Certifying the spin gap of an 11-site piece of the triangular lattice in the Hubbard model

The sites, with one orbital each, lie on a triangular grid:

     1
   2   3   4       5
 6       7   8   9  10
              11

The 15 nearest-neighbour bonds are 1–2–3–4, 7–8–9–10, 1–3, 2–6, 3–7, 4–7, 4–8, 5–9, 5–10, 8–11 and 9–11. The Hamiltonian is H = −t Σ hᵢⱼ + U Σ nᵢ↑nᵢ↓, where hᵢⱼ = Σσ (c†ᵢσ cⱼσ + h.c.) hops along a bond. Here t = 1 and U = 3, so energies are in units of t.

For 10 electrons in this finite lattice model, E(S) is the lowest energy with total spin S. Which spin lies lowest, and by how much?

Bounds are rounded outwards (lower ones down, upper ones up). Gaps and percentages come from the rounded numbers.

The one-electron levels are −3.0894, −2.4093, −1.6103, −0.7140, −0.1597, 1 (three times), 1.3953, 1.5283 and 2.0591, so 10 free electrons close a shell below a gap of 1.1597. The table has the first four of the six possible spins.

S | multiplets | free electrons | E(S) ≤ (Lanczos vector)
0 | 60,984 | −15.97 | −10.391
1 | 98,010 | −14.81 | −9.851
2 | 45,375 | −13.09 | −8.919
3 | 8,470 | −10.48 | −7.213

The trial states suggest Δ = E(1) − E(0) ≈ 0.540, but a positive lower bound on Δ needs a lower bound on E(1) above −10.391. We minimize ⟨H⟩ over moments for which ⟨A†B⟩ is a positive semidefinite matrix, and verify the dual solution in interval arithmetic. The sector enters as ⟨A†Z⟩ = 0 for Z = Σnᵢ − 10 and the total Sᶻ − S and S⁺, which annihilate a multiplet's top state. Moments are averaged over the four permutations of the sites that preserve H. Rung 0 draws A and B from 1, cᵢσ, nᵢ, nᵢ↑nᵢ↓, cᵢ↑cᵢ↓ and the spins Sᵢ, and each later rung adds a family, all together with adjoints, spin-rotated images and i ↔ j.

rung | added | moments | seconds | E(0) ≥ | E(1) ≥ | Δ ≥ | Δ ≤
0 | – | 282 and 515 | 0.3 | −15.506 | −14.806 | −4.415 | 5.655
1 | nᵢ↓cᵢ↑ on the 11 sites | 394 and 739 | 0.4 | −11.322 | −10.928 | −0.537 | 1.471
2 | Sᶻᵢcⱼ↑ + S⁻ᵢcⱼ↓ on the 15 bonds | 919 and 1846 | 3.7 | −10.592 | −10.249 | 0.142 | 0.741
3 | Sᶻᵢcₖ↑ + S⁻ᵢcₖ↓ on the 15 pairs i, k two bonds apart | 1681 and 3544 | 24 | −10.526 | −10.166 | 0.225 | 0.675

Rung 2 is the first to prove Δ > 0, and the last bracket is 83% as wide as the expected gap. For the other spins, rung 1 without the condition on S⁺ gives E(S) ≥ −9.713 for all S ≥ 2. So the ground state is a singlet, and these bounds put every other spin at least 0.225 higher. The differences of each rung's two lower bounds, 0.394, 0.343 and 0.360 from rung 1 on, are only estimates. At rung 2, a rotation-invariant mixture with only ⟨S²⟩ ≥ 2 has 919 moments and gives E(1) ≥ −10.596, a loss of 0.347. Keeping Sᶻ = 1 but dropping the condition on S⁺ gives −10.252, a loss of 0.003.

Some uncertified moments at rung 3, beside the symmetry-averaged trial states', are:

moment | S = 0, optimum | S = 0, trial | S = 1, optimum | S = 1, trial
⟨Sᶻ₁⟩ | 0.000 | 0.000 | 0.215 | 0.333
⟨Sᶻ₂⟩ | 0.000 | 0.000 | −0.036 | −0.110
⟨Sᶻ₃⟩ | 0.000 | 0.000 | 0.056 | 0.238
⟨Sᶻ₄⟩ | 0.000 | 0.000 | 0.111 | −0.005
⟨Sᶻ₅⟩ | 0.000 | 0.000 | 0.067 | −0.002
⟨Sᶻ₆⟩ | 0.000 | 0.000 | 0.287 | 0.368
⟨Sᶻ₈⟩ | 0.000 | 0.000 | 0.033 | 0.104
⟨Sᶻ₉⟩ | 0.000 | 0.000 | −0.009 | −0.015
⟨h₁₂⟩ | 0.674 | 0.605 | 0.955 | 1.038
⟨h₁₃⟩ | 1.296 | 1.383 | 0.827 | 0.313
⟨h₂₃⟩ | 0.602 | 0.571 | 0.818 | 0.922
⟨h₂₆⟩ | 1.450 | 1.510 | 1.074 | 1.009
⟨h₃₄⟩ | 0.653 | 0.606 | 0.772 | 0.675
⟨h₄₇⟩ | 1.367 | 1.425 | 0.981 | 1.413
⟨h₄₈⟩ | 0.740 | 0.734 | 0.722 | 0.729
⟨h₅₉⟩ | 0.814 | 0.799 | 0.856 | 0.748
electrons per orbital at −0.1597 | 1.645 | 1.732 | 1.138 | 1.030
electrons per orbital at 1.0000 | 0.148 | 0.114 | 0.374 | 0.378
electrons per orbital at 1.3953 | 0.167 | 0.163 | 0.152 | 0.167
electrons per orbital at 1.5283 | 0.111 | 0.118 | 0.085 | 0.102

For other values of U the first rungs give these lower bounds on Δ.

U | E(0) ≤ | E(1) ≤ | difference | rung 1 | rung 2
−8 | −44.719 | −39.770 | 4.949 | 2.882 | 3.279
−2 | −21.443 | −19.734 | 1.709 | 1.019 | 1.150
1 | −13.748 | −12.847 | 0.901 | 0.663 | 0.802
2 | −11.890 | −11.190 | 0.700 | 0.016 | 0.437
4 | −9.220 | −8.804 | 0.416 | −0.928 | −0.069
8 | −6.626 | −6.428 | 0.198 | −1.453 | −0.380
16 | −4.887 | −4.797 | 0.090 | −1.377 | −0.399